Frustrated array of π junctions on the face-centred cubic lattice: moment bootstrap

On the infinite face-centred cubic lattice, each site has a phase θ and an integer charge n = −i∂/∂θ. A site has 12 neighbours. With θ_ij = θ_i − θ_j,
H = ½ Σ n_i² + (1/8) Σ_⟨ij⟩ cos θ_ij.
Bound the ground-state energy per site, e.

Bounds and proved ranges are rounded outwards (lower ends down, upper ends up). Gaps come from the rounded bounds.

A first lower bound is an uncertainty relation. Let C + iS = −(1/8) Σ_j exp i(θ − θ_j) around a site, so that C² + S² ≤ 9/4. For A = n − i(1/2)S, A†A ≥ 0 reads n² ≥ ½C − ¼S². A site's energy is at least ½n² − ½C ≥ (1/8)C² − ¼C − 9/32, so e ≥ −13/32.

Trial states give the upper bounds 0 from mean-field theory, which has n = 0; −0.00928 from a product of clusters of 4 sites.

The bootstrap works with the moments of a large periodic lattice's ground state, which stays a ground state when averaged over the space group, complex conjugation, the global phase and (θ, n) → (−θ, −n). Let 1 be a neighbour of site 0, with a prime for another such neighbour, and average over the choices. Products are Weyl-ordered. Then
e = ½⟨n²⟩ + ¾⟨cos(θ₀ − θ₁)⟩.
Minimizing this under constraints that the ground state obeys gives a lower bound. For any operators O, the matrix ⟨O†O′⟩ is positive (positivity), and ⟨[H, O]⟩ = 0 (stationarity). As no O can lower the energy, the matrix G(O, O′) = ½⟨O†[H, O′] + O′†[H, O]⟩ is positive too (stability). For example,
⟨[H, n₀ exp i(θ₀ − θ₁)]⟩ = 1/16 + (11/16)⟨cos(θ₁ − θ₁′)⟩ − ⟨n₀n₁ cos(θ₀ − θ₁)⟩ + ⟨n₀² cos(θ₀ − θ₁)⟩ − (1/16)⟨cos(2θ₀ − 2θ₁)⟩ − (11/16)⟨cos(2θ₀ − θ₁ − θ₁′)⟩ = 0
G(n, n) = −¾⟨cos(θ₀ − θ₁)⟩
G(exp(iθ), exp(iθ)) = 1/2
G(n exp(iθ), n exp(iθ)) = 1/8 + (3/2)⟨n²⟩ − ¾⟨cos(θ₀ − θ₁)⟩
G(exp(iθ), n exp(iθ)) = 1/4 + ⟨n²⟩

The first rung is positivity for the operators 1, n₀, and n_j and exp ±iθ_0j for the 12 neighbours j of site 0. Later rungs add stationarity and stability, which grow with the moments in use, and these groups of operators (not counting any that the first rung has):
phases (13 operators): exp iθ within one step
doubles (24 operators): exp 2iθ_ij on bonds at site 0
kicks (74 operators): exp iθ_i times 1, n_i, n_j or exp iθ_ij on the same bonds
currents (48 operators): n_i exp ±iθ_ij there
Each dual certificate is checked in interval arithmetic. Its residual is controlled by a priori bounds from ⟨n²⟩ ≤ 1.6, which holds because e is at most the energy of n = 0.

Each row keeps the earlier constraints. Where there was a choice, the first column shows the gap that each candidate would leave, and the best was taken. Gaps to −0.00928 are relative to the best trial state's gain over the state n = 0, which is 0.00928.
gap if added | added | moments | largest matrix | e ≥ | gap | seconds (other candidates excluded)
– | first rung | 14 | 38 | −0.11205 | 1107% | 0.02
phases 1107%, doubles 1107%, kicks 538%, currents 542%, stationarity 1107%, stability 1107% | kicks | 44 | 74 | −0.05922 | 538% | 0.09
phases 538%, doubles 538%, currents 538%, stationarity 527%, stability 537% | stationarity | 44 | 74 | −0.05814 | 527% | 0.1
phases 527%, doubles 527%, currents 512%, stability 507% | stability | 258 | 74 | −0.05629 | 507% | 0.7
phases 507%, doubles 500%, currents 488% | currents | 258 | 86 | −0.05459 | 488% | 2
phases 488%, doubles 485% | doubles | 354 | 110 | −0.05425 | 485% | 3
– | phases | 354 | 110 | −0.05425 | 485% | 4
The last rung has 34 stationarity equations. Its gap is 509% without stability, 505% without stationarity, 500% without currents, 492% without kicks, 488% without doubles and still 485% without phases.

Some optimal moments of the first and last rungs follow. They are uncertified, and quantities at an optimum use their unrounded values. Extremizing a moment on the last rung, with the energy held below the best trial state's, proves a range for it. A dash marks a first-rung moment that isn't in e.
moment | first rung | last rung | proved range
⟨n²⟩ | 0.09 | 0.11 | 0.02 to 0.28
⟨cos(θ₀ − θ₁)⟩ | −0.21 | −0.15 | −0.20 to −0.04
⟨n₀n₁⟩ | – | −0.01 | −0.07 to 0.10
⟨cos(2θ₀ − 2θ₁)⟩ | – | 0.03 | −0.11 to 0.13
At the last optimum, G(exp(iθ), n exp(iθ))² ≤ G(exp(iθ), exp(iθ)) G(n exp(iθ), n exp(iθ)) reads 0.361² ≤ 0.500 × 0.401. In all, −0.05425 ≤ e ≤ −0.00928. Fitted to the last rung's moments, the operator A ≈ n₀ + 0.12i Σ_j sin θ_0j − 0.0067i Σ_j sin 2θ_0j has ⟨A†A⟩ = 1.3×10⁻⁶ before rounding, against 0.11 for its first term alone, so its square is a nearly tight constraint.

With kicks, stationarity, stability, currents and doubles added, at other Josephson couplings:
factor | e ≥ | trial state's e | ⟨n²⟩
1/4 | −0.0030 | −0.0006 | 0.004 to 0.018
1/2 | −0.014 | −0.002 | 0.012 to 0.086
2 | −0.182 | −0.083 | 0.06 to 0.53
4 | −0.51 | −0.37 | 0.20 to 0.72